A spin-4 Bose gas with collision energies 9, 5, 2, 0, 3: bounds for all particle numbers

N bosons of spin f = 4 share one spatial mode, so each has 9 states. With n_F the number of pairs of total spin F = 0, 2, 4, 6, 8,
H = 9 n₀ + 5 n₂ + 2 n₄ + 3 n₈.
Bound the ground-state energy E_N for every N, and the energy per pair e = lim 2E_N/N².

After allowing for any numerical error, bounds are rounded outwards (lower ones down, upper ones up). Gaps and percentages come from the printed numbers.

The energy per pair is linear in the fractions x_F of pairs with each F, and any condensate bounds it from above. In one Zeeman state the x_F are squared Clebsch–Gordan coefficients, and the energies are about 3 for |4⟩, 1.6 for |3⟩, 1.922 for |2⟩, 2.617 for |1⟩ and 3.187 for |0⟩. The lowest has x = (0, 0, 0, 7/15, 8/15). Among all superpositions of two Zeeman states, the following have the two lowest interior minima. The state √p |4⟩ + √(1 − p) |1⟩ has 3 p² + (7858/3003) (1 − p)² + (6/5) p(1 − p), which is at most 1.696 at p = 0.457. The state √p |4⟩ + √(1 − p) |2⟩ has 3 p² + (1374/715) (1 − p)² + (14/5) p(1 − p), which is at most 1.794 at p = 0.246. A search over all 9 amplitudes finds nothing below the best of these, so e ≤ 1.600, with x ≈ (0, 0, 0, 0.467, 0.533).

For k = 1, …, 8, the rank-k multipole's square, N + 2 Σ R_k(F) n_F with the 6j symbol R_k(F) = 9{4 4 F; 4 4 k}, isn't negative. So G_k = Σ R_k(F) x_F ≥ −1/(N − 1), which tends to 0. Minimizing over the x_F under such conditions bounds e from below. Start from e ≥ 0 at x₆ = 1, and each time impose the violated one that gains most.
1. G₂ = (1540 x₀ + 883 x₂ − 230 x₄ − 791 x₆ + 784 x₈)/1540 is −0.514 there. Imposing G₂ ≥ 0 gives e ≥ 1.506, at x₆ = 112/225 and x₈ = 113/225. In its place, G₃ (which was −0.15) would give 0.491.
All 8 now hold. As Σ x_F = 1,
9 x₀ + 5 x₂ + 2 x₄ + 3 x₈ = 113/75 + (44/15) G₂ + (114/25) x₀ + (317/175) x₂ + (163/175) x₄,
so for every N, (113/75) N(N − 1) − (44/15) N ≤ 2E_N ≤ (8/5) N(N − 1).

Unrounded, the best condensate has G₁ ≈ 0.45, G₂ ≈ 0.032, G₃ ≈ 0.064, G₄ ≈ 0.22, G₅ ≈ 0.21, G₆ ≈ 0.10, G₇ ≈ 0.025, G₈ ≈ 0.0026. Its excess of 0.094 over 1.506 comes from the certificate's terms (multiplier times value in the unrounded state), led by (44/15)·0.0318 for G₂ (99%). The other 1% is rounding.

Any q of the bosons have at least the q-particle ground energy, so that energy per pair also bounds e. It can be taken for the plain H, or after subtracting the best multiples of the G_k.
q | levels | e ≥, plain | e ≥, with G_k | gap | time
2 | 5 | 0.000 | 1.506 | 14% | <1 ms
3 | 13 | 0.799 | 1.506 | 14% | 30 ms
4 | 33 | 1.061 | 1.506 | 14% | 50 ms
6 | 151 | 1.279 | 1.506 | 14% | 70 ms
8 | 526 | 1.365 | 1.506 | 14% | 0.3 s
Gaps are shares of 103/45 − 1.600, the gain over the mean pair energy. So 1.506 ≤ e ≤ 1.600. With the energy capped at that upper bound, the linear program proves that the optimal condensate has x₀ ≤ 0.021 and a spin per boson, √(20 G₁), of 2.60 to 3.00.

At finite N, the bounds on E_N are:
N | ≥ (same certificate) | ≥ (linear program at this N) | ≤ (diagonalization) | ≤ (condensate)
6 | 13.8 | 13.8 | 19.3 | 24.0
8 | 30.4 | 30.4 | 38.3 | 44.8
9 | 41.0 | 41.0 | 50.2 | 57.6
12 | 81.8 | 81.8 | 96.0 | 105.6
16 | 157.3 | 157.3 | 179.3 | 192.0